A four-state model of the dipole moment μ_y of 2-aminothiophene, bounded by hand

2-Aminothiophene, C₄H₅NS, is the planar ring S–C(NH₂)–CH–CH–CH, numbered 1 to 5 in that order, with N6 on C2. The ring atoms lie on a circle in the yz plane, with z pointing from its centre to S1 and numbers increasing from +z towards +y, and outside bonds are radial (120° angles within substituents). It has S1–C2 = 1.73, C2–C3 = 1.40, C3–C4 = 1.42, C4–C5 = 1.38, C5–S1 = 1.73, C2–N6 = 1.37, N–H = 1.01 and C–H = 1.09 Å. Take the Coulomb Hamiltonian Ĥ of 8 π electrons (44 more are frozen) in 6 orbitals: π₁² π₂² π₃² π₄² of Hartree–Fock (RHF) in cc-pVDZ, and the 2 virtual π combinations closest to the STO-3G space. A is the dipole moment μ_y, Σqy over all charges q, about the centre of nuclear charge (in D).

Keep only the RHF determinant Φ and the normalized parts π₄² → π₅² of ĤΦ, π₄ → π₅ of AΦ and π₃ π₄ → π₅ π₆ of ĤΦ. In that order, rounding defines a finite model. With rows separated by semicolons, the energy above Φ's, in 0.01 Eh, is
H = [0, 7, 0, 7; 7, 59, −1, −4; 0, −1, 35, −3; 7, −4, −3, 81],
and A = 1.967 + 0.1B, with
B = [0, 0, 53, 0; 0, 21, 53, 0; 53, 53, 11, 11; 0, 0, 11, 6].
Enclose ⟨B⟩ in the lowest eigenvector ψ of H, whose eigenvalue is E₀. Bounds are rounded outwards.

The bounds on s² and 2sΔ, and the second proof's energy U, are rounded up before they are used. Widths and the percentage come from the printed numbers.

Without its first row and column, H has Gershgorin discs that start at 59 − 1 − 4 = 54, 35 − 1 − 3 = 31 and 81 − 4 − 3 = 74. By interlacing, its second eigenvalue is at least β = 31. The discs of B give −106 ≤ B ≤ 128. A trial vector with mean energy U and variance σ² is within an angle of ψ whose sine s obeys s² ≤ σ²/(σ² + (β − U)²). If B has mean b and variance Δ² in it, splitting ψ along and across it gives b − 2sΔ − s²(b + 106) ≤ ⟨B⟩ ≤ b + 2sΔ + s²(128 − b).

Φ itself has U = b = 0, σ² = 7² + 7² = 98 and Δ² = 53² = 2809. So s² ≤ 98/(98 + 31²) ≈ 0.0926, 2sΔ ≤ 32.3, and ⟨B⟩ lies in [−43, 45].

First-order perturbation theory gives (1, −7/59, 0/35, −7/81), and 20 times that rounds to v = (20, −2, 0, −2). Then v·v = 408, Hv = (−28, 30, 8, −14) and Bv = (0, −42, 932, −12), so U = −592/408 ≈ −1.45098, σ² = 1944/408 − U² ≈ 2.6594, b = 108/408 ≈ 0.265 and Δ² = 870532/408 − b² ≈ 2134. So s² ≤ 2.6594/(2.6594 + 32.451²) ≈ 0.00252, 2sΔ ≤ 4.64, and ⟨B⟩ lies in [−4.7, 5.3].

Correcting each entry but the first by its residual over H_ii − U gives (20, −2 − 27.1/60.5, −8/36.5, −2 + 16.9/82.5), and 5 times that rounds to v = (100, −12, −1, −9). Then v·v = 10226, Hv = (−147, 29, 4, 22) and Bv = (−53, −305, 4554, −65), so U = −15250/10226 ≈ −1.4912967, σ² = 22950/10226 − U² ≈ 0.020313, b = −5609/10226 ≈ −0.549 and Δ² = 20838975/10226 − b² ≈ 2038. So s² ≤ 0.020313/(0.020313 + 32.491²) ≈ 1.93×10⁻⁵, 2sΔ ≤ 0.397, and ⟨B⟩ lies in [−0.95, −0.14].

A second proof needs no gap. If H + λB − L is positive, its mean in ψ gives λ⟨B⟩ ≥ L − E₀ ≥ L − U, with U = −1.49129 from the last v. Each L is just under the lowest eigenvalue of H + λB, found numerically, at the best of 12 round λ of each sign. For λ = 0.002 and L = −1.49307 that matrix is [1.49307, 7, 0.106, 7; 7, 60.53507, −0.894, −4; 0.106, −0.894, 36.51507, −2.978; 7, −4, −2.978, 82.50507]. Eliminating from the last row up, exactly but shown rounded, leaves [0.899167, 7.339373, 0.358663; 7.339373, 60.341143, −1.038379; 0.358663, −1.038379, 36.40758], then [0.895634, 7.349603; 7.349603, 60.311527], and finally 0.895634 − 7.349603²/60.311527 ≈ 6×10⁻⁶. All pivots are positive, so ⟨B⟩ ≥ (−1.49307 + 1.49129)/0.002 = −0.89.

For λ = −0.002 and L = −1.49063 that matrix is [1.49063, 7, −0.106, 7; 7, 60.44863, −1.106, −4; −0.106, −1.106, 36.46863, −3.022; 7, −4, −3.022, 82.47863]. Eliminating from the last row up, exactly but shown rounded, leaves [0.896537, 7.339482, 0.150479; 7.339482, 60.25464, −1.252559; 0.150479, −1.252559, 36.357905], then [0.895914, 7.344666; 7.344666, 60.211489], and finally 0.895914 − 7.344666²/60.211489 ≈ 3×10⁻⁶. All pivots are positive, so ⟨B⟩ ≤ (−1.49063 + 1.49129)/(−0.002) = −0.33.

The second proof's interval is 1.4 times narrower than the first proof's best. Together they put ⟨B⟩ in [−0.89, −0.33], and this model's ⟨A⟩ in [1.878, 1.934] D. Diagonalization (uncertified) gives E₀ = −1.49162, a second eigenvalue of 34.8 against β = 31, and ⟨B⟩ = −0.609, of whose size the width is 92%. With all ¹A′ states of these orbitals, ⟨A⟩ would be 1.67; the bounds cover neither the truncation nor the rounding.